The hyperfine ground state of a vacancy with 12 nuclei

A spin 1, S₁, has H = Σ A S₁·I (model values, MHz) with 6 × ¹¹B (I = 3/2, A = 10), 3 × ¹¹B (I = 3/2, A = 4) and 3 × ¹⁴N (I = 1, A = 1). Bound the lowest energy E₀.

Bounds are rounded outwards (lower ones down, upper ones up), term by term in the sums for δ. Errors come from the printed bounds.

E₀ is at least the sum of the minima of H's parts, and for spins a ≤ b a dot product lies between −a(b+1) and ab. Nucleus by nucleus, E₀ ≥ −6×10×1×(3/2 + 1) − 3×4×1×(3/2 + 1) − 3×1×1×(1 + 1) = −186.

Call the groups' total spins S₂ to S₄. A star of bonds has no sign problem, so by Perron–Frobenius the ground state has each at its largest size, K = 6×3/2 = 9 for S₂, 3×3/2 = 9/2 for S₃ and 3×1 = 3 for S₄. Lieb–Mattis gives its total spin, S = |9 + 9/2 + 3 − 1| = 31/2. The collinear state gives E₀ ≤ −1×(10×9 + 4×9/2 + 1×3) = −111, and group by group E₀ ≥ −10×1×(9 + 1) − 4×1×(9/2 + 1) − 1×1×(3 + 1) = −126.

Slice the couplings into nested layers, each with one coupling to a sum of spins S(…):
  6 S₁·S₂ ≥ −6×1×(9 + 1) = −60
  3 S₁·S(2,3) ≥ −3×1×(27/2 + 1) = −43.5
  S₁·S(2,3,4) ≥ −1×1×(33/2 + 1) = −17.5
So E₀ ≥ −121.

Split S₁ into 2 spins 1/2, and minimize each alone. For spin 1/2 and A > 0 the ground state has every group up and the central spin down, mixed with single flip-flops. Its energy is −ΣAK/2 − δ, where the secular equation reads δ = Σ A²K/(2ΣAK + 2δ − A). Here 2ΣAK = 222 and A²K = 10²×9 = 900, 4²×9/2 = 72, 1²×3 = 3. The right side falls with δ, so upper and lower bounds alternate, starting from half the largest A:
  δ ≤ 5 gives δ ≥ 900/222 + 72/228 + 3/231 ≥ 4.054 + 0.315 + 0.012 = 4.381
  δ ≥ 4.381 gives δ ≤ 900/220.762 + 72/226.762 + 3/229.762 ≤ 4.077 + 0.318 + 0.014 = 4.409
So E₀ ≥ −2×(222/4 + 4.409) = −119.818.

From above, couple spins of sizes a and b to c (a ⊗ b → c), step by step. In a coupled state Sᵢ acts as gᵢS(X) (projection theorem), with g = 1 at first. Joining X to Y adds the energy G times the product S(X)·S(Y), where G = Σ A gᵢgⱼ over the bonds between them:
  Align S(2,3) to 27/2: g = 1/3 for spin 9/2 and 2/3 for spin 9.
  S₁ with S(2,3), 1 ⊗ 27/2 → 25/2: product (168.75 − 2 − 195.75)/2 = −14.5, G = 10×(2/3) + 4×(1/3) = 8, energy −116; g scales by (2 − 14.5)/168.75 = −2/27 and 29/27.
  S(1,2,3) with S₄, 25/2 ⊗ 3 → 31/2: product (255.75 − 168.75 − 12)/2 = 37.5, G = 1×(−2/27) = −2/27, energy −25/9.
So E₀ ≤ −116 − 25/9 = −1069/9, with S = 31/2.

Diagonalizing 10 states certifies −119.783 ≤ E₀ ≤ −119.782 MHz. Measured from the upper end, and relative to the 8.782 that it gains below the collinear state, the errors are 754% for nuclei, 71% for groups, 14% for layers, 0.41% for δ and 11% for the coupled state. At total Sᶻ = 31/2, ⟨Sᶻ⟩ ≈ −0.921 for S₁, 8.927 for S₂, 4.494 for S₃ and 3.000 for S₄.